Eight quantum particles joined as a 3-clique with a tail of five: bounds from springs

Eight distinguishable particles of mass 1, except that number 5 has mass 10, move in the two-dimensional continuum at zero total momentum. They are bonded along 12, 13, 23, 34, 45, 56, 67, 78, and H = Σpᵢ²/2mᵢ + Σ_bonds v(r), with ħ = 1. Bound the ground-state energy E for v = −1/r and v = r⁶.

Bounds are rounded outwards (lower ones down, upper ones up), and the constants in their formulas in the safe direction. Percentages come from the printed numbers.

If the kinetic energy is at least Σap², with each p conjugate to its bond, then E is at least the sum of the lowest levels e(a) of ap² + v. The naive split divides each particle's 1/2m equally among its bonds. Any springs kr²/2 on the bonds give a split that wastes nothing: if their ground state has ⟨r²⟩ = D on a bond, then a = kD²/2 and p = Σₗ⟨rₗ·r⟩pₗ/⟨r²⟩ (optimized Hall–Post). In the tables D, a and e are rounded down in turn, and sums count each bond of a row. For k = 1 the normal modes' z = ω² solve (z − 3)(10z⁶ − 112z⁵ + 460z⁴ − 850z³ + 692z² − 197z + 17) = 0, and are 0.160, 0.277, 1.58, 1.80, 3, 3.26, 4.12, so Σω = ΣD ≈ 9.09.
bonds | naive a | D | a
12 | 1/4 + 1/4 = 1/2 | 1.15470 | 0.66666
13, 23 | 1/4 + 1/6 = 5/12 | 1.11522 | 0.62185
34 | 1/6 + 1/4 = 5/12 | 1.22562 | 0.75107
45 | 1/4 + 1/40 = 11/40 | 0.92015 | 0.42333
56 | 1/40 + 1/4 = 11/40 | 0.93277 | 0.43502
67 | 1/4 + 1/4 = 1/2 | 1.27472 | 0.81245
78 | 1/4 + 1/2 = 3/4 | 1.35561 | 0.91883

For v = −1/r, scaling gives e(a) = −1/a. The best springs obey k ∝ 1/D^(3/2), solved by iteration (0.07 s) and rounded.
bond | naive e | e at k = 1 | tuned k | D | a | e
12 | −2.000 | −1.501 | 0.4 | 1.8033 | 0.6503 | −1.538
13 (×2) | −2.400 | −1.609 | 0.43 | 1.7131 | 0.6309 | −1.586
34 | −2.400 | −1.332 | 0.37 | 1.8941 | 0.6637 | −1.507
45 | −3.637 | −2.363 | 1 | 0.9759 | 0.4761 | −2.101
56 | −3.637 | −2.299 | 0.91 | 1.0403 | 0.4924 | −2.031
67 | −2.000 | −1.231 | 0.26 | 2.3850 | 0.7394 | −1.353
78 | −1.334 | −1.089 | 0.16 | 3.3243 | 0.8840 | −1.132
Summing over bonds gives E ≥ −19.808 (naive), −13.033 (k = 1) and −12.834 (tuned k). Parabolas α + 1.15 kr²/2 that touch v lie above it, so envelope theory gives Σα + Σω ≤ −9.609 + 5.971 × √1.15, and E ≤ −3.205. A Gaussian with variances sD has ⟨H⟩ ≤ 1.4926/s − 7.7553/√s, so E ≤ −10.073 at s = 0.148. Write it as exp(−ρ²/4s). Any function of this hyperradius ρ sees at most −0.42646∇² − 27.430/ρ in 14 dimensions, the operator that reproduces those terms, so E ≤ −10.439.
Thus −12.834 ≤ E ≤ −10.439. Relative to the best upper bound, the three splits fall short by 90%, 25% and 23%, and the envelope misses by 69%. Tuning the springs closes 8% of the gap left at k = 1.

For v = r⁶, scaling gives e(a) ≥ 2.60938 a^(3/4). The best springs obey k ∝ D², solved by iteration (0.07 s) and rounded.
bond | naive e | e at k = 1 | tuned k | D | a | e
12 | 1.551 | 1.9251 | 0.86 | 1.25491 | 0.67716 | 1.9478
13 (×2) | 1.353 | 1.8272 | 0.82 | 1.22433 | 0.61458 | 1.8112
34 | 1.353 | 2.1052 | 0.92 | 1.30261 | 0.78052 | 2.1668
45 | 0.990 | 1.3694 | 0.66 | 1.10588 | 0.40358 | 1.3212
56 | 0.990 | 1.3977 | 0.67 | 1.11458 | 0.41616 | 1.3520
67 | 1.551 | 2.2329 | 0.95 | 1.32374 | 0.83233 | 2.2738
78 | 2.102 | 2.4488 | 1 | 1.35883 | 0.92320 | 2.4575
Summing over bonds gives E ≥ 11.243 (naive), 15.1335 (k = 1) and 15.1415 (tuned k). Parabolas α + 3.32 kr²/2 that touch v lie below it, so envelope theory gives Σα + Σω ≥ −5.084 + 8.378 × √3.32, and E ≥ 10.181. A Gaussian with variances sD has ⟨H⟩ ≤ 2.0947/s + 740.30 s³, so E ≤ 15.938 at s = 0.175. Functions of its hyperradius see at most −0.59849∇² + 0.18361 ρ⁶ in 14 dimensions, so E ≤ 15.700.
Thus 15.1415 ≤ E ≤ 15.700. Relative to the best upper bound, the three splits fall short by 28%, 3.6% and 3.6%, and the envelope misses by 35%. Tuning the springs closes 1% of the gap left at k = 1.